# Completing a square for each off-diagonal term: one Si–N π bond and one lone pair of the molecule CN=[Si]1CN1

The molecule C₂H₆N₂Si (SMILES CN=[Si]1CN1, with its heavy atoms numbered from the left). Bond lengths in Å: N2–Si 1.61. We keep 4 electrons in 3 atom-centred combinations of RHF/6-31G orbitals, and freeze the other 42. They are 1 = sp(N2), 2 = p(N2), 3 = p(Si). Only the repulsion integrals that round to at least 10 millihartree in size are kept, and the mean field of the others is included in h.

H = Σ h_pq E_pq + ½ Σ (pq|rs) (E_pq E_rs − δ_qr E_ps), where E_pq = a†_p↑ a_q↑ + a†_p↓ a_q↓. It is defined by these rounded integrals, in units of 5 millihartree, with h_pq = h_qp and (pq|rs) = (qp|rs) = (rs|pq). Any others are zero.
h11 = −438, h22 = −402, h33 = −199, h23 = −25
(11|11) = 139, (11|22) = 119, (11|33) = 52, (22|22) = 135, (22|33) = 55, (33|33) = 75
(12|12) = 14

Proved bounds are rounded outwards, the gaps between them come from the printed numbers, and a number after “at most” is rounded up. Means, estimates and other approximate numbers below are rounded one at a time, so a list of them can miss its exact total in the last digit, and one that shows as zero may just be small. The bounds and gains that are used to compare choices come from unrounded coefficients, so a proof with rounded ones can differ from them. Choices that are combined are tuned again together, so their gains do not simply add.

The aim is to bound the lowest energy E with two up and two down electrons from below, by using the Cauchy–Schwarz inequality to trade every term that moves electrons for terms that only count them.

## A trial state

H is small enough to diagonalize numerically, so we use the ground state and its energy to choose a short trial state, allowing up to nine configurations and 30 determinants in all. For an upper bound, mix these configurations, where |2↑↓⟩ means a†_1↑ a†_1↓ a†_2↑ a†_3↓ acting on the vacuum, and so on:
φ1 = |2↑↓⟩ − |2↓↑⟩
φ2 = |220⟩
φ3 = |202⟩
The determinant |2↑↓⟩ has the energy −2·438 − 402 − 199 + 139 + 2·119 + 2·52 + 55 − 14 = −955. By the Slater–Condon rules, the lower triangle of ⟨φi|H + 955|φj⟩ is
φ1: 0
φ2: −50, −3
φ3: −50, 0, 103
Take ψ = 15 φ1 + 20 φ2 + 5 φ3. Then ⟨ψ|H + 955|ψ⟩ = −36125 and ⟨ψ|ψ⟩ = 875, so E ≤ −955 − 36125/875 ≤ −996.28.

## The terms to pay for

Write a1 = a_1↑ and b1 = a_1↓, x1 = a1†a1 and y1 = b1†b1 for their occupations, x1′ = 1 − x1, and so on. Let D be the part of H that is diagonal in these occupations. The ground state can be taken even or odd under reversing all spins. Then a term and its mirror image have the same mean, so we add their coefficients, and we average over each determinant and its mirror image. Measured from −955, D has the values
|220⟩ −3, |2↑↓⟩ 0, |↑2↓⟩ 35, |202⟩ 103, |↑↓2⟩ 125, |022⟩ 183

The amplitude of a single hop can depend on the other occupations. Wherever the hop can act, we can rewrite it by using x + x′ = 1 and the fixed numbers of electrons: the x′ add up to 1 and the y′ add up to 1. We choose the form whose pieces will be cheapest, which usually means factors that are rarely 1 in ψ:
a3†a2: −50 becomes −50 y1′ − 50 y2′ − 50 y3′

The rest of H is then Σ t (X + X†), with these terms.

| term | X | t | 2t ⟨X⟩ in ψ |
| --- | --- | --- | --- |
| 1 | a1†b2†b1a2 | 14 | 0.00 |
| 2 | a2†b2†b1a1 | 14 | 0.00 |
| 3 | y1′a3†a2 | −50 | 0.00 |
| 4 | y2′a3†a2 | −50 | −8.57 |
| 5 | y3′a3†a2 | −50 | −34.29 |

## Choosing how to factor each term

If X = ±A†B, and α and β are positive with αβ ≥ t², then
α A†A + β B†B + t (X + X†) = (αA ± tB)†(αA ± tB)/α + (β − t²/α) B†B ≥ 0.
So the term can be traded for −α A†A − β B†B, which is diagonal. In a state where these two have the means p and q, the best ratio is α/β = q/p, and the trade costs 2|t| √(pq). We want the factoring with the smallest pq, among those with at most two fermion operators in each factor. To estimate p and q, use ψ, adding 0.001 to the probability of every determinant, without normalizing again, so that none is free.

Term 2, a2†b2†b1a1:
(b2a2)†(b1a1): ⟨x2y2⟩ ≈ 0.461 and ⟨x1y1⟩ ≈ 1.004, which costs about 19.05
−(b1†a2)†(b2†a1): ⟨x2y1′⟩ ≈ 0.002 and ⟨x1y2′⟩ ≈ 0.288, which costs about 0.67
(a1†a2)†(b2†b1): ⟨x1′x2⟩ ≈ 0.003 and ⟨y1y2′⟩ ≈ 0.289, which costs about 0.82
(b1†b2)†(a2†a1): ⟨y1′y2⟩ ≈ 0.003 and ⟨x1x2′⟩ ≈ 0.289, which costs about 0.82
−(a1†b2)†(a2†b1): ⟨x1′y2⟩ ≈ 0.002 and ⟨x2′y1⟩ ≈ 0.288, which costs about 0.67
(a1†b1†)†(a2†b2†): ⟨x1′y1′⟩ ≈ 0.001 and ⟨x2′y2′⟩ ≈ 0.030, which costs about 0.15
Take (a1†b1†)†(a2†b2†).

Term 3, y1′a3†a2:
(b1†a3)†(b1†a2): ⟨x3y1′⟩ ≈ 0.002 and ⟨x2y1′⟩ ≈ 0.002, which costs about 0.20
−(a2†b1†)†(a3†b1†): ⟨x2′y1′⟩ ≈ 0.001 and ⟨x3′y1′⟩ ≈ 0.001, which costs about 0.10
(y1′)†(a3†a2): ⟨y1′⟩ ≈ 0.003 and ⟨x2x3′⟩ ≈ 0.717, which costs about 4.64
(a2†a3)†(y1′): ⟨x2′x3⟩ ≈ 0.289 and ⟨y1′⟩ ≈ 0.003, which costs about 2.94
Take −(a2†b1†)†(a3†b1†).

Term 4, y2′a3†a2:
(b2†a3)†(b2†a2): ⟨x3y2′⟩ ≈ 0.0306 and ⟨x2y2′⟩ ≈ 0.2591, which costs about 8.90
−(a2†b2†)†(a3†b2†): ⟨x2′y2′⟩ ≈ 0.0296 and ⟨x3′y2′⟩ ≈ 0.2581, which costs about 8.74
(y2′)†(a3†a2): ⟨y2′⟩ ≈ 0.2887 and ⟨x2x3′⟩ ≈ 0.7173, which costs about 45.51
(a2†a3)†(y2′): ⟨x2′x3⟩ ≈ 0.2887 and ⟨y2′⟩ ≈ 0.2887, which costs about 28.87
Take −(a2†b2†)†(a3†b2†).

Term 5, y3′a3†a2:
(b3†a3)†(b3†a2): ⟨x3y3′⟩ ≈ 0.2591 and ⟨x2y3′⟩ ≈ 0.4591, which costs about 34.49
−(a2†b3†)†(a3†b3†): ⟨x2′y3′⟩ ≈ 0.2581 and ⟨x3′y3′⟩ ≈ 0.4581, which costs about 34.39
(y3′)†(a3†a2): ⟨y3′⟩ ≈ 0.7173 and ⟨x2x3′⟩ ≈ 0.7173, which costs about 71.73
(a2†a3)†(y3′): ⟨x2′x3⟩ ≈ 0.2887 and ⟨y3′⟩ ≈ 0.7173, which costs about 45.51
Take −(a2†b3†)†(a3†b3†).

## Balancing the squares

Factor the other terms by the same rule. The bound will be the lowest value of what is left of D, so no determinant may be lowered too far. Each proof is tuned with a small margin for rounding and a slight preference for small α and β, which can lower its bound a little. With the ratios that suit ψ, |202⟩ would be left at about −47.3. Shifting the ratios numerically, to make the lowest value as high as possible, gives these.

| term | t | X | α A†A | β B†B | slack in ψ |
| --- | --- | --- | --- | --- | --- |
| 1 | 14 | (a2†b1†)†(a1†b2†) | 14 x2′y1′ | 14 x1′y2′ | 0.00 |
| 2 | 14 | (a1†b1†)†(a2†b2†) | 223 x1′y1′ | 0.88 x2′y2′ | 0.03 |
| 3 | −50 | −(a2†b1†)†(a3†b1†) | 50 x2′y1′ | 50 x3′y1′ | 0.00 |
| 4 | −50 | −(a2†b2†)†(a3†b2†) | 143 x2′y2′ | 17.49 x3′y2′ | 0.01 |
| 5 | −50 | −(a2†b3†)†(a3†b3†) | 65.2 x2′y3′ | 38.35 x3′y3′ | 0.01 |

What is left of D is
|220⟩ −41.35, |2↑↓⟩ −41.345, |↑2↓⟩ 10, |202⟩ −40.88, |↑↓2⟩ 86, |022⟩ −40
Its lowest value gives E ≥ −955 − 41.35 = −996.35. That is at most 0.07 below the upper bound. The slacks in the table account for 0.05, and determinants that are left above the lowest for 0.02.

We also scan for better squares, and try two candidates, but none raises the bound by as much as 0.01 (computed, not proved).

## Result

So −996.35 ≤ E ≤ −996.28 is proved for this Hamiltonian. The window is 0.07 wide (about 0.35 millihartree), against the 38.28 by which the upper bound lies below the lowest determinant. Diagonalizing in floating point gives E ≈ −996.33, which isn't part of the proof.

# The same method for the π electrons of formyl fluoride

Formyl fluoride (CHFO, SMILES O=CF). Bond lengths in Å: O–C 1.17. We keep 4 electrons in 3 localized RHF/cc-pVDZ orbitals, and freeze the other 20. Filled in the mean field: 1 = p(F), 2 = π(O–C). Empty: 3 = π*(O–C).

H = Σ h_pq E_pq + ½ Σ (pq|rs) (E_pq E_rs − δ_qr E_ps), where E_pq = a†_p↑ a_q↑ + a†_p↓ a_q↓. It is defined by these rounded integrals, in units of 10 millihartree, with h_pq = h_qp and (pq|rs) = (qp|rs) = (rs|pq). Any others are zero.
h11 = −209, h22 = −173, h33 = −138, h12 = −5, h13 = −5, h23 = 1
(11|11) = 86, (11|22) = 27, (11|33) = 36, (22|22) = 61, (22|33) = 53, (33|33) = 56
(13|13) = 4, (23|23) = 15
(11|13) = 12, (11|23) = −5, (22|12) = −1, (22|13) = −4, (22|23) = 10, (33|13) = −4, (33|23) = −1
(12|23) = −2

The aim is to bound the lowest energy E with two up and two down electrons from below, by using the Cauchy–Schwarz inequality to trade every term that moves electrons for terms that only count them.

## A trial state

H is small enough to diagonalize numerically, so we use the ground state and its energy to choose a short trial state, allowing up to nine configurations and 30 determinants in all. For an upper bound, mix these configurations, where |2↑↓⟩ means a†_1↑ a†_1↓ a†_2↑ a†_3↓ acting on the vacuum, and so on:
φ1 = |220⟩
φ2 = |202⟩
φ3 = |2↑↓⟩ − |2↓↑⟩
φ4 = |022⟩
φ5 = |↑↓2⟩ − |↓↑2⟩
The determinant |220⟩ has the energy −2·209 − 2·173 + 86 + 61 + 4·27 = −509. By the Slater–Condon rules, the lower triangle of ⟨φi|H + 509|φj⟩ is
φ1: 0
φ2: 15, 93
φ3: 2, −20, 112
φ4: 4, 0, 0, 186
φ5: 0, −10, −6, −12, 186
Take ψ = 100 φ1 − 17 φ2 − 5 φ3 − 2 φ4 − φ5. Then ⟨ψ|H + 509|ψ⟩ = −27841 and ⟨ψ|ψ⟩ = 10345, so E ≤ −509 − 27841/10345 ≤ −511.69.

## The terms to pay for

The ground state can be taken even or odd under reversing all spins. Then a term and its mirror image have the same mean, so we add their coefficients, and we average over each determinant and its mirror image. Measured from −509, D has the values
|220⟩ 0, |2↑↓⟩ 41, |↑2↓⟩ 58, |202⟩ 93, |↑↓2⟩ 93, |022⟩ 186

The amplitude of a single hop can depend on the other occupations. Wherever the hop can act, we can rewrite it by using x + x′ = 1 and the fixed numbers of electrons: the x′ add up to 1 and the y′ add up to 1. We choose the form whose pieces will be cheapest, which usually means factors that are rarely 1 in ψ:
a2†a1: −10 − 2 y2 becomes −12 y1′ − 10 y2′ − 12 y3′
a3†a1: −10 + 24 y1 − 4 x2 − 8 y2 − 8 y3 becomes −30 y1′ + 2 y2′ + 2 y3′
a3†a2: 2 − 10 x1 − 10 y1 + 20 y2 − 2 y3 becomes 10 y1′ − 20 y2′ + 2 y3′

The rest of H is then Σ t (X + X†), with these terms.

| term | X | t | 2t ⟨X⟩ in ψ |
| --- | --- | --- | --- |
| 1 | a1†b3†b2a2 | −4 | 0.00 |
| 2 | a1†b3†b1a3 | 4 | 0.00 |
| 3 | a2†b3†b2a1 | −4 | 0.00 |
| 4 | a2†b3†b2a3 | 15 | 0.07 |
| 5 | a3†b3†b1a1 | 4 | −0.15 |
| 6 | a3†b3†b2a2 | 15 | −4.93 |
| 7 | y1′a2†a1 | −12 | 0.00 |
| 8 | y2′a2†a1 | −10 | −0.03 |
| 9 | y3′a2†a1 | −12 | 0.00 |
| 10 | y1′a3†a1 | −30 | 0.00 |
| 11 | y2′a3†a1 | 2 | 0.00 |
| 12 | y3′a3†a1 | 2 | 0.00 |
| 13 | y1′a3†a2 | 10 | 0.00 |
| 14 | y2′a3†a2 | −20 | −0.33 |
| 15 | y3′a3†a2 | 2 | −0.19 |

## Choosing how to factor each term

Term 4, a2†b3†b2a3:
(b3a2)†(b2a3): ⟨x2y3⟩ ≈ 0.007 and ⟨x3y2⟩ ≈ 0.007, which costs about 0.21
−(b2†a2)†(b3†a3): ⟨x2y2′⟩ ≈ 0.005 and ⟨x3y3′⟩ ≈ 0.004, which costs about 0.13
(a3†a2)†(b3†b2): ⟨x2x3′⟩ ≈ 0.972 and ⟨y2y3′⟩ ≈ 0.972, which costs about 29.16
(b2†b3)†(a2†a3): ⟨y2′y3⟩ ≈ 0.0334 and ⟨x2′x3⟩ ≈ 0.0334, which costs about 1.00
−(a3†b3)†(a2†b2): ⟨x3′y3⟩ ≈ 0.004 and ⟨x2′y2⟩ ≈ 0.005, which costs about 0.13
(a3†b2†)†(a2†b3†): ⟨x3′y2′⟩ ≈ 0.0034 and ⟨x2′y3′⟩ ≈ 0.0034, which costs about 0.10
Take (a3†b2†)†(a2†b3†).

Term 6, a3†b3†b2a2:
(b3a3)†(b2a2): ⟨x3y3⟩ ≈ 0.0325 and ⟨x2y2⟩ ≈ 0.9710, which costs about 5.33
−(b2†a3)†(b3†a2): ⟨x3y2′⟩ ≈ 0.03003 and ⟨x2y3′⟩ ≈ 0.96865, which costs about 5.12
(a2†a3)†(b3†b2): ⟨x2′x3⟩ ≈ 0.0334 and ⟨y2y3′⟩ ≈ 0.9721, which costs about 5.41
(b2†b3)†(a3†a2): ⟨y2′y3⟩ ≈ 0.0334 and ⟨x2x3′⟩ ≈ 0.9721, which costs about 5.41
−(a2†b3)†(a3†b2): ⟨x2′y3⟩ ≈ 0.03003 and ⟨x3′y2⟩ ≈ 0.96865, which costs about 5.12
(a2†b2†)†(a3†b3†): ⟨x2′y2′⟩ ≈ 0.0289 and ⟨x3′y3′⟩ ≈ 0.9677, which costs about 5.02
Take (a2†b2†)†(a3†b3†).

Term 9, y3′a2†a1:
(b3†a2)†(b3†a1): ⟨x2y3′⟩ ≈ 0.969 and ⟨x1y3′⟩ ≈ 0.971, which costs about 23.28
−(a1†b3†)†(a2†b3†): ⟨x1′y3′⟩ ≈ 0.001 and ⟨x2′y3′⟩ ≈ 0.003, which costs about 0.04
(y3′)†(a2†a1): ⟨y3′⟩ ≈ 0.97207 and ⟨x1x2′⟩ ≈ 0.03345, which costs about 4.33
(a1†a2)†(y3′): ⟨x1′x2⟩ ≈ 0.0035 and ⟨y3′⟩ ≈ 0.9721, which costs about 1.40
Take −(a1†b3†)†(a2†b3†).

Term 14, y2′a3†a2:
(b2†a3)†(b2†a2): ⟨x3y2′⟩ ≈ 0.03003 and ⟨x2y2′⟩ ≈ 0.00451, which costs about 0.47
−(a2†b2†)†(a3†b2†): ⟨x2′y2′⟩ ≈ 0.0289 and ⟨x3′y2′⟩ ≈ 0.0034, which costs about 0.40
(y2′)†(a3†a2): ⟨y2′⟩ ≈ 0.0334 and ⟨x2x3′⟩ ≈ 0.9721, which costs about 7.21
(a2†a3)†(y2′): ⟨x2′x3⟩ ≈ 0.0334 and ⟨y2′⟩ ≈ 0.0334, which costs about 1.34
Take −(a2†b2†)†(a3†b2†).

Term 15, y3′a3†a2:
(b3†a3)†(b3†a2): ⟨x3y3′⟩ ≈ 0.0044 and ⟨x2y3′⟩ ≈ 0.9687, which costs about 0.26
−(a2†b3†)†(a3†b3†): ⟨x2′y3′⟩ ≈ 0.0034 and ⟨x3′y3′⟩ ≈ 0.9677, which costs about 0.23
(y3′)†(a3†a2): ⟨y3′⟩ ≈ 0.972 and ⟨x2x3′⟩ ≈ 0.972, which costs about 3.89
(a2†a3)†(y3′): ⟨x2′x3⟩ ≈ 0.033 and ⟨y3′⟩ ≈ 0.972, which costs about 0.72
Take −(a2†b3†)†(a3†b3†).

## Balancing the squares

Factor the other terms by the same rule. With the ratios that suit ψ, |2↑↓⟩ would be left at about −24.9. Shifting the ratios numerically, to make the lowest value as high as possible, gives these.

| term | t | X | α A†A | β B†B | slack in ψ |
| --- | --- | --- | --- | --- | --- |
| 1 | −4 | (a2†b2†)†(a1†b3†) | 0.99 x2′y2′ | 16.3 x1′y3′ | 0.03 |
| 2 | 4 | (a3†b1†)†(a1†b3†) | 4 x3′y1′ | 4 x1′y3′ | 0.00 |
| 3 | −4 | (a1†b2†)†(a2†b3†) | 25 x1′y2′ | 0.64 x2′y3′ | 0.00 |
| 4 | 15 | (a3†b2†)†(a2†b3†) | 15 x3′y2′ | 15 x2′y3′ | 0.14 |
| 5 | 4 | (a1†b1†)†(a3†b3†) | 136 x1′y1′ | 0.12 x3′y3′ | 0.01 |
| 6 | 15 | (a2†b2†)†(a3†b3†) | 82.1 x2′y2′ | 2.75 x3′y3′ | 0.02 |
| 7 | −12 | −(a1†b1†)†(a2†b1†) | 7 x1′y1′ | 20.6 x2′y1′ | 0.00 |
| 8 | −10 | −(a1†b2†)†(a2†b2†) | 106 x1′y2′ | 0.95 x2′y2′ | 0.00 |
| 9 | −12 | −(a1†b3†)†(a2†b3†) | 29.1 x1′y3′ | 4.95 x2′y3′ | 0.01 |
| 10 | −30 | −(a1†b1†)†(a3†b1†) | 45.5 x1′y1′ | 19.79 x3′y1′ | 0.02 |
| 11 | 2 | −(a1†b2†)†(a3†b2†) | 12 x1′y2′ | 0.34 x3′y2′ | 0.00 |
| 12 | 2 | −(a1†b3†)†(a3†b3†) | 44 x1′y3′ | 0.1 x3′y3′ | 0.10 |
| 13 | 10 | −(a2†b1†)†(a3†b1†) | 26.1 x2′y1′ | 3.84 x3′y1′ | 0.00 |
| 14 | −20 | −(a2†b2†)†(a3†b2†) | 11.87 x2′y2′ | 33.7 x3′y2′ | 0.08 |
| 15 | 2 | −(a2†b3†)†(a3†b3†) | 18 x2′y3′ | 0.23 x3′y3′ | 0.07 |

What is left of D is
|220⟩ −3.2, |2↑↓⟩ −2.815, |↑2↓⟩ −2.515, |202⟩ −2.91, |↑↓2⟩ −1.85, |022⟩ −2.5
Its lowest value gives E ≥ −509 − 3.2 = −512.2. That is at most 0.51 below the upper bound. The slacks in the table account for 0.48, and determinants that are left above the lowest for 0.01. Rounding accounts for the remaining 0.02.

## Looking for better squares

No ratios can do much better with these squares, because they can't rule out a mixture of determinants with about these probabilities, each including its mirror image, in which the terms lower the energy by as much as the squares allow:
|220⟩ 0.942, |2↑↓⟩ 0.022, |↑2↓⟩ 0.0037, |202⟩ 0.031, |↑↓2⟩ 0.00054, |022⟩ 0.00081
These are rounded, and any under 0.000001 are left out, so they may not add up to exactly 1.

A new square can help only if it rules that mixture out.
- Another factoring can help only if its pq is smaller for the mixture.
- Putting 1 = a†a + aa† between A† and B, for any spin orbital, gives factors with one more fermion operator, which lower fewer determinants.
- A square of two products lets its term lower the energy, whatever its sign in ψ. If the term doesn't really lower the energy, add a third product that cancels the other two on ψ. Its cross terms change other terms' coefficients.

For each term, we scan all the other factorings, and all the ways to insert 1 just once in its present factoring, to find which cost least for the mixture. We also scan the terms' factors for a third product that cancels well. The candidates are the most promising few of each kind, judged by their costs and by the terms' signs in ψ.

With the best unrounded ratios, the squares so far give about −512.15. Here are the candidates that the scan picks, with costs from the unrounded probabilities, and each with the rise from that when all the ratios are balanced again (computed, not proved).
1. Factor some of term 2 as (b1†b3)†(a1†a3). Its cost for the mixture goes from 0.01 to 0.02. Rise: 0.00.
2. Square a3†b2† + a2†b3† + 0.59 a2†b2† for term 4. That term's full cost for the mixture is 0.33, and it contributes 0.07 in ψ. Rise: 0.31.
3. Square a1†b3† + a2†b3† + 0.29 a2†b2† for term 9. That term's full cost for the mixture is 0.11, and it contributes 0.00 in ψ. Rise: 0.00.
4. Factor some of term 14 as (b2†a3)†(b2†a2). Its cost for the mixture goes from 0.74 to 0.75. Rise: 0.00.
5. Square a2†b2† + a3†b2† + 2.4 a2†b3† for term 14. That term's full cost for the mixture is 0.74, and it contributes −0.33 in ψ. Rise: 0.30.
We add them in turn, largest rise first, and keep up to four that each gain more than 0.03 plus 6% of the gap to the upper bound, both alone and on top of those already kept. If together they close less than 15% of that gap, we keep none.
Take candidate 2, for a bound of about −511.84.

What can't be ruled out now is a mixture of determinants with about these probabilities, each including its mirror image, in which the terms lower the energy by as much as the squares allow:
|220⟩ 0.963, |2↑↓⟩ 0.0050, |↑2↓⟩ 0.0027, |202⟩ 0.028, |↑↓2⟩ 0.00039, |022⟩ 0.00076
These are rounded, and any under 0.000001 are left out, so they may not add up to exactly 1.

With the best unrounded ratios, the squares so far give about −511.84. Here are the candidates that the scan picks, with costs from the unrounded probabilities, and each with the rise from that when all the ratios are balanced again (computed, not proved).
1. Square a2†b2† − a1†b3† + 0.17 a3†b3† for term 1. That term's full cost for the mixture is 0.05, and it contributes 0.00 in ψ. Rise: 0.08.
2. Factor some of term 2 as (b1†b3)†(a1†a3). Its cost for the mixture goes from 0.01 to 0.02. Rise: 0.00.
3. Factor some of term 3 as −(a1†b3)†(a2†b2). Its cost for the mixture goes from 0.01 to 0.01. Rise: 0.00.
4. Square a1†b1† + a3†b1† + 2 a2†b1† for term 10. That term's full cost for the mixture is 0.06, and it contributes 0.00 in ψ. Rise: 0.00.
5. Square a2†b2† + a3†b2† + 2.4 a2†b3† for term 14. That term's full cost for the mixture is 0.33, and it contributes −0.33 in ψ. Rise: 0.00.
Take candidate 1, for a bound of about −511.76.

We allow only two rounds, so we stop here.

## The improved proof

With |A|² = A†A, subtract
16.9|a3†b2† + a2†b3† + 0.59 a2†b2†|², which takes 16.9 x3′y2′ + 16.9 x2′y3′ + 5.88289 x2′y2′ from D
4|a2†b2† − a1†b3† + 0.17 a3†b3†|², which takes 4 x2′y2′ + 4 x1′y3′ + 0.1156 x3′y3′ from D
That leaves t = 0 for term 1, t = −1.9 for term 4, t = 14.32 for term 6, t = 1.32 for term 12 and t = −0.058 for term 14.

| term | t | X | α A†A | β B†B | slack in ψ |
| --- | --- | --- | --- | --- | --- |
| 2 | 4 | (a3†b1†)†(a1†b3†) | 4 x3′y1′ | 4 x1′y3′ | 0.00 |
| 3 | −4 | (a1†b2†)†(a2†b3†) | 14.4 x1′y2′ | 1.12 x2′y3′ | 0.00 |
| 4 | −1.9 | (a3†b2†)†(a2†b3†) | 1.9 x3′y2′ | 1.9 x2′y3′ | 0.00 |
| 5 | 4 | (a1†b1†)†(a3†b3†) | 152 x1′y1′ | 0.11 x3′y3′ | 0.01 |
| 6 | 14.32 | (a2†b2†)†(a3†b3†) | 84.7 x2′y2′ | 2.43 x3′y3′ | 0.01 |
| 7 | −12 | −(a1†b1†)†(a2†b1†) | 6.13 x1′y1′ | 23.5 x2′y1′ | 0.00 |
| 8 | −10 | −(a1†b2†)†(a2†b2†) | 126 x1′y2′ | 0.8 x2′y2′ | 0.00 |
| 9 | −12 | −(a1†b3†)†(a2†b3†) | 22.4 x1′y3′ | 6.43 x2′y3′ | 0.02 |
| 10 | −30 | −(a1†b1†)†(a3†b1†) | 29.61 x1′y1′ | 30.4 x3′y1′ | 0.01 |
| 11 | 2 | −(a1†b2†)†(a3†b2†) | 7.2 x1′y2′ | 0.56 x3′y2′ | 0.00 |
| 12 | 1.32 | −(a1†b3†)†(a3†b3†) | 51 x1′y3′ | 0.04 x3′y3′ | 0.04 |
| 13 | 10 | −(a2†b1†)†(a3†b1†) | 19.3 x2′y1′ | 5.19 x3′y1′ | 0.00 |
| 14 | −0.058 | −(a2†b2†)†(a3†b2†) | 0.02 x2′y2′ | 0.2 x3′y2′ | 0.00 |
| 15 | 2 | −(a2†b3†)†(a3†b3†) | 41 x2′y3′ | 0.1 x3′y3′ | 0.00 |

What is left of D is
|220⟩ −2.7956, |2↑↓⟩ −2.455, |↑2↓⟩ −2.495, |202⟩ −2.40289, |↑↓2⟩ −2.2, |022⟩ −1.74
Its lowest value gives E ≥ −509 − 2.7956 = −511.7956. That is at most 0.11 below the upper bound. The slacks in the table account for 0.09, the squares of three products for 0.00, and determinants that are left above the lowest for 0.01. Rounding accounts for the remaining 0.01.

## Result

So, rounding outwards, −511.80 ≤ E ≤ −511.69 is proved for this Hamiltonian. The window is 0.11 wide (about 1.1 millihartree), against the 2.69 by which the upper bound lies below the lowest determinant. Diagonalizing in floating point gives E ≈ −511.71, which isn't part of the proof.